Cutting a C₁₀H₈ anion with two pentagons into fragments: lower bounds in the Hubbard model

The neutral parent is C₁₀H₈, with the SMILES C=C1C=C2C=CC=C2C1=C. Its 10 carbons, numbered in that order, have one π orbital each, and the 11 bonds are 1–2–…–10, 2–9 and 4–8. The Hamiltonian is H = −t Σ hᵢⱼ + U Σ nᵢ↑nᵢ↓, where hᵢⱼ = Σσ (c†ᵢσ cⱼσ + h.c.) hops along a bond. Here t = 1 and U = 6, so energies are in units of t.

We bound E₀, the lowest energy of this finite lattice model with 11 π electrons, using interacting pieces of at most six atoms.

Bounds are rounded outwards (lower ones down, upper ones up). Gaps and percentages come from the printed numbers.

From above, the best determinant found gives 1.442 and a Lanczos vector of spin 1/2 over 52,920 determinants gives E₀ ≤ −0.105, with a hopping energy of −9.09. For a lower bound, put xᵢ = nᵢ − 1 and qᵢ = xᵢ²/2. Since Σxᵢ = 1, the on-site terms equal 6Σqᵢ + 3, and any multiple μ(Σxᵢ − 1) can be subtracted. If H is cut into pieces, E₀ is at least the sum of their lowest eigenvalues, each taken over all electron numbers N and spins S (Anderson's bound).

Start with the stars (an atom and its neighbours). A piece that lies inside a larger one is dropped. Each term is shared equally among those of the eight pieces that contain it. Here μ = 1.8, which leaves a constant of 4.8. Like pieces share a row.

piece | how many | N, S | energy ≥
−h₁₂ − 0.5(h₂₃ + h₂₉) + 6q₁ + 2(q₂ + q₃ + q₉) − 1.8x₁ − 0.6(x₂ + x₃ + x₉) | 1 | 4, 1 | −1.153
−0.5(h₂₃ + h₃₄) + 2(q₂ + q₃) + 1.5q₄ − 0.6(x₂ + x₃) − 0.45x₄ | 3 | 3, 1/2 | −0.652
−0.5(h₂₉ + h₈₉) − h₉,₁₀ + 2(q₂ + q₉) + 1.5q₈ + 6q₁₀ − 0.6(x₂ + x₉) − 0.45x₈ − 1.8x₁₀ | 1 | 4, 1 | −1.175
−0.5(h₃₄ + h₄₅ + h₄₈) + 2(q₃ + q₅) + 1.5(q₄ + q₈) − 0.6(x₃ + x₅) − 0.45(x₄ + x₈) | 2 | 4, 1 | −0.911
−0.5(h₅₆ + h₆₇) + 2(q₅ + q₆ + q₇) − 0.6(x₅ + x₆ + x₇) | 1 | 3, 1/2 | −0.619

So E₀ ≥ 4.8 − 1.153 − 3×0.652 − 1.175 − 2×0.911 − 0.619 = −1.925. The pieces' ground states disagree: ⟨h₂₃⟩ is 0.66 in {1, 2, 3, 9} but 0.99 in {2, 3, 4} (the trial state has 0.82), and ⟨q₈⟩ is 0.044 in {2, 8, 9, 10} but 0.141 in {4, 7, 8, 9} (the trial state has 0.149). Moving a little of a term to the piece where it contributes the higher energy raises the sum.

The next table tunes the shares, then adds a free-electron piece that spans the whole graph (its minimum is −Σ|one-electron levels|), and then lets overlapping pieces trade terms Sᵢ·Sⱼ, xᵢxⱼ and longer hops that cancel in the sum. Each entry has its own tuned μ. A linking piece is a bond that those rings miss, with its neighbours if that makes at most six.

pieces | how many | atoms in each | equal | tuned | free piece | trades | gap/hopping energy | seconds
bonds | 11 | 2 | −6.184 | −6.092 | −4.125 | −4.125 | 44% | 1.4
stars | 8 | 3–4 | −1.910 | −1.207 | −1.207 | −1.195 | 12% | 2.9
connected triples | 16 | 3 | −2.912 | −2.445 | −2.405 | −2.211 | 23% | 6.2
pentagons with linking pieces | 4 | 4–5 | −1.864 | −1.132 | −1.132 | −1.070 | 11% | 3.9
connected sets of four | 26 | 4 | −2.638 | −1.062 | −1.062 | −0.934 | 9.1% | 35
bonds with all their neighbours | 9 | 4–6 | −1.628 | −0.755 | −0.755 | −0.549 | 4.9% | 32

For the bonds with all their neighbours, the three steps remove 57%, 0% and 14% of the equal shares' gap. The connected sets of four end above the pentagons with linking pieces, although the latter have up to five atoms.

Here is a whole certificate on the bonds with all their neighbours, with the shares from the column “tuned” rounded. Here μ = 1.77, which leaves a constant of 4.77. One piece is left with no terms. A piece's slack is its mean in the trial state less its bound.

piece | copies | N, S | energy ≥ | slack
−0.29h₁₂ − 0.36h₂₃ − 0.13h₂₉ − 0.15h₃₄ + 1.7(q₁ + q₃) + 1.64q₂ + 0.25q₄ + 0.16q₉ − 0.48(x₁ + x₃) − 0.47x₂ − 0.11x₄ − 0.04x₉ | 1 | 6, 0 | −0.457 | 0.068
−0.71h₁₂ − 0.63h₂₃ − 0.77h₂₉ − 0.44h₈₉ − 0.75h₉,₁₀ + 4.3q₁ + 4.24q₂ + 1.93q₃ + 0.75q₈ + 4.04q₉ + 4.51q₁₀ − 1.29x₁ − 1.26x₂ − 0.64x₃ − 0.22x₈ − 1.2x₉ − 1.33x₁₀ | 1 | 7, 1/2 | −1.523 | 0.133
−0.01(h₂₃ + h₄₅ + h₄₈) − 0.02h₃₄ + 0.01(q₂ + q₈) + 0.09(q₃ + q₄) + 0.03q₅ − 0.01(x₂ + x₅) − 0.03(x₃ + x₄) | 1 | 6, 1 | −0.033 | 0.010
−0.1h₂₉ − 0.12h₄₈ − 0.18h₇₈ − 0.3h₈₉ − 0.25h₉,₁₀ + 0.11q₂ + 0.16q₄ + 0.49q₇ + 1.32q₈ + 1.37q₉ + 1.49q₁₀ − 0.03x₂ − 0.04x₄ − 0.14x₇ − 0.37x₈ − 0.42x₉ − 0.44x₁₀ | 1 | 6, 0 | −0.472 | 0.063
−0.44h₃₄ − 0.6h₄₅ − 0.31h₄₈ − 0.26h₅₆ + 1.2q₃ + 2.82q₄ + 2.73q₅ + 0.63q₆ + 0.43q₈ − 0.31x₃ − 0.79x₄ − 0.75x₅ − 0.27x₆ − 0.09x₈ | 1 | 5, 1/2 | −0.843 | 0.124
−0.39h₃₄ − 0.36h₄₅ − 0.56h₄₈ − 0.34h₇₈ − 0.26h₈₉ + 1.08q₃ + 2.64q₄ + 0.91q₅ + 0.9q₇ + 2.47q₈ + 0.43q₉ − 0.31x₃ − 0.78x₄ − 0.26(x₅ + x₇) − 0.69x₈ − 0.11x₉ | 1 | 7, 1/2 | −0.991 | 0.145
−0.03h₄₅ − 0.06h₅₆ − 0.04h₆₇ + 0.04q₄ + 0.3q₅ + 0.29q₆ + 0.09q₇ − 0.02x₄ − 0.07x₅ − 0.08x₆ − 0.03x₇ | 1 | 5, 1/2 | −0.074 | 0.009
−0.68h₅₆ − 0.96h₆₇ − 0.48h₇₈ + 2.03q₅ + 5.08q₆ + 4.52q₇ + 1.02q₈ − 0.68x₅ − 1.42x₆ − 1.34x₇ − 0.4x₈ | 1 | 5, 1/2 | −1.148 | 0.115

So E₀ ≥ 4.77 − 0.457 − 1.523 − 0.033 − 0.472 − 0.843 − 0.991 − 0.074 − 1.148 = −0.771. The slacks add up to 0.667, which is this certificate's gap up to rounding, and 22% of that lies in the piece on {3, 4, 5, 7, 8, 9}. The best entry in the table of all the cuts gives −0.549 ≤ E₀ ≤ −0.105.